Density-matrix conditions for a complete bipartite graph of 2 and 5 sites in the extended Hubbard model

The seven sites have one orbital each, and the 10 bonds are 2–3, 1–3, 1–4, 1–5, 1–6, 1–7, 2–4, 2–5, 2–6 and 2–7. The Hamiltonian is H = −t Σ hᵢⱼ + U Σ nᵢ↑nᵢ↓ + V Σ (nᵢ − 1)(nⱼ − 1), where hᵢⱼ = Σσ (c†ᵢσ cⱼσ + h.c.) hops along a bond. Here t = 1, U = 8 and V = 2 on the bonds, so energies are in units of t.

We bound E₀, the lowest energy of this finite lattice model with four electrons and any spin, by minimizing ⟨H⟩ under conditions that every two-electron density matrix obeys. The dual solutions are verified in interval arithmetic.

Bounds are rounded outwards (lower ones down, upper ones up). Gaps, gains and their percentages come from the printed numbers, and those marked ≤ are rounded up.

The one-electron levels are ±3.162 and 0 (five times), so four free electrons leave an open shell, with two in the five orbitals at 0. The best determinant found gives E₀ ≤ −7.4026 and a Lanczos vector of spin 0 over 441 determinants gives E₀ ≤ −7.5046, a correlation energy of 0.1020.

Averaged over spin rotations and the 240 permutations of the sites that preserve H, the one- and two-electron density matrices have 40 distinct entries, which fix ⟨H⟩ and are tied by ⟨Σnᵢ⟩ = 4 and ⟨c†c(Σnᵢ − 4)⟩ = 0. Condition D asks for ⟨A†A⟩ ≥ 0 for every combination A of products cc, which gives blocks of 28 singlet and 21 triplet pairs. Alone, it lets all 6 electron pairs take the ground state of two electrons with the one-body terms divided by 3, after the products of charges are expanded. That energy is at least −6.9658 for a singlet and −6.9275 for a triplet, so E₀ ≥ 20 + 6×(−6.9658) = −21.7948. This puts 2.29 electrons in one orbital.

Q does the same for c†c†, and G for c†c less a constant, with 49 charge and 49 spin operators. T1 and T2 ask for ⟨A†A + AA†⟩ ≥ 0 with A made of ccc or of c†cc, in which three-electron terms cancel; T2 has 343 spin-½ and 147 spin-3/2 operators. Symmetry splits the blocks further.

conditions | largest block | seconds | E₀ ≥ | gap/correlation energy
DQ | 10 | 0.06 | −9.583 | 2038%
DG | 13 | 0.08 | −7.5290 | 24%
DQG | 13 | 0.1 | −7.5221 | 17%
DQG + T1 | 22 | 0.2 | −7.5165 | 12%
DQG + T2 terms within a bond | 15 | 0.1 | −7.5191 | 14%
DQG + T2 terms on any two sites | 33 | 0.2 | −7.5101 | 5.4%
DQG + T1 + T2 | 69 | 0.6 | −7.5048 | ≤0.20%

The optima found violate the missing conditions by these lowest eigenvalues, for A with a unit vector of coefficients over distinct products of spin orbitals.

optimum | Q (singlet, triplet) | G (charge, spin) | T1 (spin ½, 3/2) | T2 (spin ½, 3/2)
D | −1.0, −1.0 | −2.0, −2.3 | −1.0, −1.0 | −2.3, −2.3
DQ | imposed | −0.69, −1.1 | −0.16, −0.16 | −1.1, −1.1
DG | −0.0046, ≥ 0 | imposed | −0.0047, ≥ 0 | −0.0073, −0.0042
DQG | imposed | imposed | −0.0011, ≥ 0 | −0.0037, −0.0026
DQG + T1 | imposed | imposed | imposed | −0.0023, −0.0015

A most violated T2 operator at the DQG optimum has 7%, 26% and 67% of its weight on one, two and three sites. Of the 0.0173 that T1 and T2 gain together, T1 alone brings 32% and T2 within bonds 17%. Taking one block out of DQG lowers its unrounded bound by 1.357 for G's charge block, 0.393 for D's singlets, 0.049 for G's spin block, 0.007 for Q's singlets and 0.001 for D's triplets, and by under 0.001 for Q's triplets. Some of the uncertified optimal moments compare with the symmetry-averaged trial state's as follows.

moment | DQ | DQG | all five | trial state
⟨n₁⟩ | 1.093 | 1.750 | 1.756 | 1.756
⟨n₃⟩ | 0.363 | 0.100 | 0.098 | 0.098
⟨n₁↑n₁↓⟩ | 0.137 | 0.756 | 0.762 | 0.762
⟨n₃↑n₃↓⟩ | 0.0002 | 0.001 | 0.001 | 0.001
⟨h₁₃⟩ | 0.409 | 0.534 | 0.533 | 0.533
⟨S₁·S₃⟩ | −0.050 | −0.028 | −0.027 | −0.027
natural occupation 1 | 1.682 | 1.993 | 1.995 | 1.995
natural occupation 2 | 0.871 | 1.982 | 1.986 | 1.986
natural occupation 3 | 0.318 | 0.016 | 0.013 | 0.013
natural occupation 4 | 0.318 | 0.002 | 0.002 | 0.002

As the electron number N varies, the first three rungs give these lower bounds.

N | best determinant | trial spin | E₀ ≤ | DQ | DG | DQG | last gap/correlation energy
2 | −1.26324 | 0 | −1.43024 | −1.43025 | −1.43025 | −1.43025 | ≤0.01%
3 | −5.594 | 1/2 | −5.814 | −6.108 | −6.368 | −5.860 | 21%
4 | −7.4026 | 0 | −7.5046 | −9.583 | −7.5290 | −7.5221 | 17%
5 | −4.179 | 1/2 | −4.535 | −13.151 | −4.794 | −4.793 | 72%
6 | −3.622 | 2 | −4.174 | −16.813 | −5.267 | −5.232 | 192%